Spectral gap of a quantum graph with nine vertices and 17 wires

The wires are AD, AE, AH, BC, FI, HI of length 1; BG, CE, CF, CH, FG, GH, GI of length 2; AB, BI, DE, DG of length 4. The Hamiltonian is −d²/dx², with ψ continuous and outgoing slopes that add up to zero at each vertex, so λ₁ = 0. Bound the gap λ₂. Does an extra wire raise it or lower it?

Bounds are rounded outwards (lower ones down, upper ones up). Percentages and ratios come from the printed bounds.

No single cut disconnects the graph, so rearrangement compares it with a ring of the same length 36: λ₂ ≥ π²/324 ≥ 0.0304.

From above, take ψ linear on each wire, with A = 6, B = −4, C = −2, D = 10, E = 8, F = −6, G = −4, H = −1, I = −5.

wire | ℓ | ∫ψ′² | ∫ψ | ∫ψ²
AB | 4 | 25 | 4 | 112/3
AD | 1 | 16 | 8 | 196/3
AE | 1 | 4 | 7 | 148/3
AH | 1 | 49 | 5/2 | 31/3
BC | 1 | 4 | −3 | 28/3
BG | 2 | 0 | −8 | 32
BI | 4 | 1/4 | −18 | 244/3
CE | 2 | 50 | 6 | 104/3
CF | 2 | 8 | −8 | 104/3
CH | 2 | 1/2 | −3 | 14/3
DE | 4 | 1 | 36 | 976/3
DG | 4 | 49 | 12 | 304/3
FG | 2 | 2 | −10 | 152/3
FI | 1 | 1 | −11/2 | 91/3
GH | 2 | 9/2 | −5 | 14
GI | 2 | 1/2 | −9 | 122/3
HI | 1 | 16 | −3 | 31/3
all | 36 | 923/4 | 3 | 2795/3

With its mean removed, λ₂ ≤ (923/4)/(2795/3 − 3²/36) = 2769/11177 ≤ 0.2478.

On all such functions, ∫ψ′² − 0.24∫ψ² has the diagonal (2.69, 1.12, 1.94, 0.78, 1.19, 1.6, 1.29, 2.52, 2.11) and the off-diagonals −1.04 for ℓ = 1, −0.58 for ℓ = 2 and −0.41 for ℓ = 4. Of its pivots 2.69, 1.06, 0.917, 0.328, −2.64, 1.42, 1.36, 3.16, 0.207, one is negative, so these functions' gap exceeds 0.24. The rest of a general ψ vanishes at the vertices, adds its energy without a cross term, and costs at least π²/16. By Cauchy–Schwarz, 1/λ₂ ≤ 1/0.24 + 16/π², so λ₂ ≥ 0.1727. Dividing the wires into equal elements, the same two arguments give:

length | nodes | lower | upper | width/upper | time
1 | 28 | 0.2023 | 0.2066 | 2.1% | 2 ms
1/2 | 64 | 0.2029 | 0.2040 | 0.54% | 3 ms
1/4 | 136 | 0.20306 | 0.20333 | 0.13% | 10 ms
1/8 | 280 | 0.203098 | 0.203164 | 0.032% | 60 ms

On a wire of length ℓ, a solution of energy k² is fixed by its end values, which allows an exact count. The number of levels below k² is Σ⌊kℓ/π⌋ plus the number of negative Gaussian pivots of the vertex matrix with diagonal Σ cot kℓ and off-diagonals −1/sin kℓ.

Here every kℓ is below π, so only the pivots count.

k | pivots, A to I | count
0.45067 | 5.96, 2.21, 2.05, 0.557, −9.37, 3.22, 3.07, 6.72, 0.00065 | 1
0.45068 | 5.96, 2.21, 2.05, 0.557, −9.37, 3.22, 3.07, 6.72, −0.00025 | 2

The count alone gives 0.2031034 ≤ λ₂ ≤ 0.2031125, and its lower bound is 6.7 times the first one.

An extra wire adds both a connection and some length. The same count is repeated for four of the 36 pairs of vertices, starting where the trial ψ differs most.

added | ℓ | trial ψ at its vertices | new λ₂ ≥ | new λ₂ ≤ | change of midpoint
DF | 1 | 10, −6 | 0.27845 | 0.27846 | +37%
DF | 3 | 10, −6 | 0.23522 | 0.23523 | +16%
DF | 8 | 10, −6 | 0.13950 | 0.13951 | −31%
AI | 1 | 6, −5 | 0.24677 | 0.24678 | +21%
AI | 3 | 6, −5 | 0.22212 | 0.22213 | +9.4%
AI | 8 | 6, −5 | 0.15453 | 0.15454 | −24%
CF | 1 | −2, −6 | 0.20465 | 0.20466 | +0.76%
CF | 3 | −2, −6 | 0.19638 | 0.19639 | −3.3%
CF | 8 | −2, −6 | 0.12897 | 0.12898 | −36%
FG | 1 | −6, −4 | 0.20053 | 0.20054 | −1.3%
FG | 3 | −6, −4 | 0.19090 | 0.19092 | −6.0%
FG | 8 | −6, −4 | 0.12390 | 0.12391 | −39%

Among these, the largest rise is 37%, for DF of length 1, and the largest fall is 39%, for FG of length 8.